Size consistency of a 2-RDM bound: 6 electrons in 4 orbitals of Sc(CN)₅²⁻ with its Sc–C2, Sc–C4, Sc–C6, Sc–C8 and Sc–C10 bonds stretched to 2.45 Å, far from one C–C π bond and one C–C σ bond of the molecule C=C(O)CN with its C2–C4 bond stretched to 2.40 Å

A. Sc(CN)₅²⁻, trigonal bipyramidal at the metal, with its Sc–C2, Sc–C4, Sc–C6, Sc–C8 and Sc–C10 bonds stretched from 2.10 to 2.45 Å. Bond lengths in Å: C10–N11 1.17. We keep 6 electrons in 4 localized RHF/6-31G orbitals, and freeze the other 82. Filled in the mean field: 1 = sp(N11), 2 = σ(Sc–C10), 3 = π(C10–N11). Empty: 4 = π*(C10–N11).

B. The molecule C₃H₇NO (SMILES C=C(O)CN, with its heavy atoms numbered from the left), with its C2–C4 bond stretched from 1.51 to 2.40 Å. Bond lengths in Å: C1–C2 1.33. We keep 4 electrons in 4 atom-centred combinations of RHF/6-31G orbitals, and freeze the other 36. They are 5 = sp(C2→C4), 6 = sp(C4→C2), 7 = p(C1), 8 = p(C2).

H = Σ h_pq E_pq + ½ Σ (pq|rs)(E_pq E_rs − δ_qr E_ps), where E_pq = a_p†a_q + b_p†b_q, and a and b annihilate up and down electrons. Our bounds are for this finite model, defined by these rounded integrals, with h_pq = h_qp, (pq|rs) = (qp|rs) = (rs|pq) and all others zero. All energies are in millihartree.
h11 = −2546, h22 = −2142, h33 = −2366, h44 = −2062, h55 = −1613, h66 = −1072, h77 = −1195, h88 = −1445, h12 = 48, h34 = 148, h56 = −159, h57 = 1, h58 = 3, h67 = 1, h68 = 1, h78 = −146
(11|11) = 755, (11|22) = 251, (11|33) = 485, (11|44) = 480, (22|22) = 597, (22|33) = 373, (22|44) = 440, (33|33) = 510, (33|44) = 514, (44|44) = 551, (55|55) = 669, (55|66) = 317, (55|77) = 289, (55|88) = 553, (66|66) = 599, (66|77) = 173, (66|88) = 247, (77|77) = 587, (77|88) = 329, (88|88) = 624
(12|12) = 1, (13|13) = 46, (14|14) = 51, (23|23) = 27, (24|24) = 52, (34|34) = 155, (56|56) = 9, (57|57) = 2, (58|58) = 61, (68|68) = 1, (78|78) = 6
(11|12) = −6, (11|34) = −172, (22|12) = 1, (22|34) = 117, (33|12) = −8, (33|34) = −48, (44|12) = −8, (44|34) = −12, (55|56) = 6, (55|57) = 1, (55|58) = −1, (55|78) = −14, (66|56) = −6, (66|58) = −2, (66|78) = −2, (77|56) = 1, (77|57) = 1, (77|58) = −1, (77|67) = −1, (77|78) = −7, (88|56) = −2, (88|78) = −11
(12|34) = 1, (13|14) = −46, (13|23) = −2, (13|24) = 4, (14|23) = −4, (14|24) = −13, (23|24) = 36, (56|78) = 1, (57|58) = −5, (58|67) = 1, (58|68) = 2

A and B are so far apart that they don't interact, but we treat them as one system, with one electron removed, so N = 9. Does the error of a lower bound add over the two, and how cheaply can we bound the energy E of the lowest doublet to within 0.5, using no density matrix that covers a whole molecule? The variational 2-RDM (two-electron reduced density matrix) lower bound, or bootstrap, is a semidefinite program. Its unknowns are the one- and two-body moments (expectation values), and it minimizes ⟨H⟩ under conditions that the true state meets. The moments that it finds, the minimizer, need not be those of any state. They can be taken real, and averaged over spin rotations, the changes of orbitals' signs that leave H unchanged and a common phase of A's orbitals. For an open shell, averaging over rotations makes the program smaller but the bound weaker. We start with the sum rules ⟨N⟩ = 9, ⟨E_pq N⟩ = 9⟨E_pq⟩ and ⟨S²⟩ = ¾, and with ⟨O†O⟩ ≥ 0 for every O that removes two electrons (the P condition), adds two (Q) or moves one (G). At each step we try further conditions, going on to larger ones, up to a limit, if none gains much. We shortlist them by their results, and from that list keep the cheapest that meets the target, or else the cheapest that gains at least nine tenths as much as the best.

For orbital 1, say, α1 = a1†a1, β1 = b1†b1, α1′ = 1 − α1, n1 = E11, m1 = 2 − n1, q1 = n1 − 1, S1 is its spin, and z1, s1 and d1 project on zero, single and double occupation. A configuration lists the number of electrons in each orbital. The upper bound comes from a trial state, here the lowest doublet eigenvector, at −11636.72. Its main configurations, with their weights rounded down, are 22101111 45.0%, 22102011 14.5%, 22101120 13.6%, 22101102 7.5%, 22102020 6.6%, 22100211 5.5%. Numbers are computed in floating point unless they are called proved. Proved bounds are rounded outwards. Unproved energies and gains can be off by 1 in their last digit, as we round them so that they add up. Working uses the printed numbers, an expectation value given without working uses the unrounded moments, and a 0 may be a small number rounded.

The best way to share the electrons is A with 5 electrons and spin ½, at −7761.50, and B with 4 electrons and spin 0, at −3875.22. On each alone, P, Q and G leave gaps of 4.00 and 3.11, which add up to 7.11. H has no terms that link A and B, so equally good minimizers can differ in the moments that do, and a difference or violation there may cost no energy.

Step 1. P, Q and G give −11669.84, which leaves a gap of 33.12. We show a few of the moments, rounded, in units of 10⁻³. We mostly pick ones that differ a lot from the trial state's, or that a test below depends on.
moment | meaning | trial state | minimizer
m2 | holes in σ(Sc–C10) of A | 17 | 117
q3 | excess electrons in π(C10–N11) of A | −5 | 299
q7 | excess electrons in p(C1) of B | 112 | 27
s3 | π(C10–N11) of A singly occupied | 979 | 665
q3n4 | excess electrons in π(C10–N11) of A times electrons in π*(C10–N11) of A | −5 | −91
E43 | an electron from π(C10–N11) of A to π*(C10–N11) of A | −110 | −46
E43² | a pair from π(C10–N11) of A to π*(C10–N11) of A | 0 | −215
Against the trial state, the minimizer changes the terms of H that move no electrons by −23.5. Among the others, it saves most on moving a pair from π(C10–N11) of A to π*(C10–N11) of A (−33.4), then an electron from π(C10–N11) of A to π*(C10–N11) of A (−15.4).

From the trial state to the minimizer, A's mean number of electrons goes 5.0000 → 5.2036, its variance 0.0000 → 0.0116 and its squared spin 0.7500 → 0.5759. A's energy changes by −84.06, and B's by +50.94.

At each step we separately build a bound on each molecule's own energy, and may reserve a numbered test for one of them, even if other kinds of test promise more. To find the other numbered tests, we scan thousands of simple inequalities at the minimizer, and pick a few that it breaks, favouring short ones with a large estimated gain.

(1) X = q3 + n4 − m1 − m2, the electrons in molecule A less 5, takes integer values, so X² ≥ X.
⟨X⟩ = ⟨q3 + n4 − m1 − m2⟩ = 299 + 97 − 75 − 117 = 204
⟨X²⟩ = ⟨1 + m1 + m2 + n4 + 2 z1 + 2 z2 − s3 + 2 d4 + 2 m1m2 − 2 m1q3 − 2 m1n4 − 2 m2q3 − 2 m2n4 + 2 q3n4⟩ = 1000 + 75 + 117 + 97 + 2(8) + 2(14) − 665 + 2(47) + 2(13) − 2(61) − 2(50) − 2(92) − 2(73) + 2(−91) = 54
⟨½X(X − 1)⟩ = ½(54) − ½(204) = −75, which is impossible. The trial state gives 0.

(2) X = α3 + β3 + β4 − α2′ − 1 takes integer values, so X(X − 1) ≥ 0.
⟨½X(X − 1)⟩ = ⟨1 + 2 α2′ − α3 − β3 − β4 − α2′α3 − α2′β3 − α2′β4 + α3β3 + α3β4 + β3β4⟩ = 1000 + 2(58) − 649 − 649 − 48 − 56 − 48 − 19 + 317 + 2 + 0 = −34, which is impossible. The trial state gives 8.

(3) Let F be the part of H on molecule A.
Diagonalizing it for each number of electrons and spin that can occur there, and rounding down to eighths, shows that F is at least: (0, 0) 0, (1, ½) −2551.625, (2, 0) −4475.125, (2, 1) −4482, (3, ½) −6049, (3, 3/2) −6048.125, (4, 0) −7094.5, (4, 1) −7111.875, (4, 2) −6905, (5, ½) −7761.5, (5, 3/2) −7487.25, (6, 0) −7989.25, (6, 1) −7711.125, (7, ½) −7410.375, (8, 0) −6311.
With X = n1 + n2 + n3 + n4 − 5, it follows that F ≥ L = −7761.5 − 228 X. This is a subsystem constraint.
As plain numbers, the minimizer has ⟨F⟩ = −7845.55 and ⟨X⟩ = 0.2036, so ⟨F − L⟩ = −7845.55 + 7761.5 + 228(0.2036) ≈ −37.63, which is impossible. The trial state gives 0.

Erdahl's T1 condition is ⟨O†O + OO†⟩ ≥ 0 for any sum O of products of three annihilators. The three-body terms cancel. T2 is like T1, but for products of a creator followed by two annihilators. T2′ extends T2 by letting each of its two squares add its own single annihilators, on any of the same orbitals, to O. Braces limit O to some orbitals. Three sets in braces give the orbitals for each of O's three factors. Doublet or quartet limits O to that spin. We can ask that a few orbitals have a positive reduced density matrix, with only the electron numbers and spins that the other orbitals can complete. Its higher moments are new unknowns, shared with any other condition on those orbitals.
A condition's cost is its number of Lagrange multipliers: one for an equation or inequality, and r(r + 1)/2 for each spin block with r rows, which makes 6304 for P, Q and G. Its least eigenvalue is that of its matrix at the current minimizer, in the moments' units, with a row for each distinct product of operators. Its gain is the rise in the bound when we add it and solve again. A density matrix has a row for each allowed state. Higher moments are chosen to make the least eigenvalue as large as possible, even where kept conditions share them.
We usually include T1 or T2 on one whole molecule, drawn at random. To search for good orbitals for another condition, we estimate the gains of many choices, solve with up to three of the most promising, and list the best. Other candidates may just take the orbitals of a numbered test. In all we solve with 12 conditions, and list 8.
condition | cost | least eigenvalue | gain
(3) alone | 1 | – | 28.68
(1) alone | 1 | – | 19.46
quartet T2 on {2,3,4} | 45 | −8.8 | 1.31
T2′ on {3,4} | 81 | −2.7 | 0.56
density matrix of {2,3,4} | 105 | −2.1 | 20.52
(2) for every choice of orbitals | 168 | – | 8.45
T1 on {1,2,3,4} | 220 | −36 | 18.23
T2 on {4,5,6,7,8}†{7,8}{5,7,8} | 940 | −26 | 3.07
We keep (3) alone, and the gap falls to 4.44.

Step 2. The unit is now 10⁻⁴.
moment | meaning | trial state | minimizer
q3 | excess electrons in π(C10–N11) of A | −50 | 2544
s3 | π(C10–N11) of A singly occupied | 9794 | 6991
s7 | p(C1) of B singly occupied | 6698 | 6860
S5·S7 | spin correlation of sp(C2→C4) of B and p(C1) of B | −424 | −632
E43² | a pair from π(C10–N11) of A to π*(C10–N11) of A | 0 | −2114

A's mean number of electrons goes 5.0000 → 5.0380, its variance 0.0000 → 0.0022 and its squared spin 0.7500 → 0.6886. A's energy changes by −8.67, and B's by +4.23.

(4) X = α5 + α6 + α7 − 1 takes integer values, so X(X − 1) ≥ 0.
⟨½X(X − 1)⟩ = ⟨1 − α5 − α6 − α7 + α5α6 + α5α7 + α6α7⟩ = 10000 − 5795 − 4144 − 5484 + 0 + 3066 + 2332 = −25, which is impossible. The trial state gives 0.

(5) X = −q7 − q8, or 2 less the electrons in p(C1) of B and p(C2) of B, takes integer values, so X² ≥ X.
⟨X⟩ = ⟨−q7 − q8⟩ = −968 − (−1226) = 258
⟨X²⟩ = ⟨2 − s7 − s8 + 2 q7q8⟩ = 20000 − 6860 − 6726 + 2(−3148) = 118
⟨½X(X − 1)⟩ = ½(118) − ½(258) = −70, which is impossible. The trial state gives 9.6.

The Brillouin conditions are ⟨[H, E_pq]⟩ = 0, which holds in any eigenstate.
We solve with 15 conditions, and list 11.
condition | cost | least eigenvalue | gain
(4) alone | 1 | – | 0.16
density matrix of {7,8} | 15 | −10 | 0.42
(5) for every choice of orbitals | 28 | – | 0.44
Brillouin conditions | 28 | – | 0.00
quartet T2 on {5,6,7} | 45 | −33 | 0.22
density matrix of {2,3,4} | 105 | −17 | 0.00
density matrix of {5,7,8} | 105 | −6.0 | 3.02
density matrix of {5,6,7} | 105 | −2.6 | 1.39
T1 on {5,6,7,8} | 220 | −122 | 4.09
T2 on {5,6,8}†{7,8}{5,6,7} | 681 | −107 | 2.56
T1 on {2,5,6,7,8} | 875 | −122 | 4.09
The last addition has cut the gain of the density matrix of {2,3,4} from 20.52 to 0.00. We keep T1 on {5,6,7,8}, and the gap falls to 0.35.

In place of our additions, the density matrices of {1,2,3,4} and {5,6,7,8} would treat each molecule exactly, cost 1888 and leave 0.00. Since H conserves A's number of electrons, we could also fix it with further sum rules, and take the least of the bounds for all possible numbers. For those nearest the trial state's, P, Q and G alone then give −10813.72 for 4, −11645.16 for 5 and −11483.96 for 6.

Our two additions cost 221, and meet the target. Leaving out each addition in turn would lose 16.32 and 4.09. For comparison, P, Q and G would leave 6.94 with all of T1 at a cost of 15792, or 13.21 with all of T2′ at a cost of 164856.

For the member of the multiplet with Sz = S, which S₊ annihilates, instead of the average over rotations, P, Q and G alone would cost 18200 and leave an energy gap of 14.96.

For the conditions that we kept, the Lagrange multipliers write H as a constant plus terms with nonnegative expectation values (a sum-of-squares certificate, too long to print). Rounding them and the trial state, checking in exact arithmetic and rounding the result outwards proves −11637.07 ≤ E ≤ −11636.71.
Evaluating the certificate in the trial state shows where the remaining gap is, rounded so as to add up: 0.14 in P, 0.18 in G, 0.01 in (3) and 0.02 in T1 on {5,6,7,8}. The other condition has under 0.01.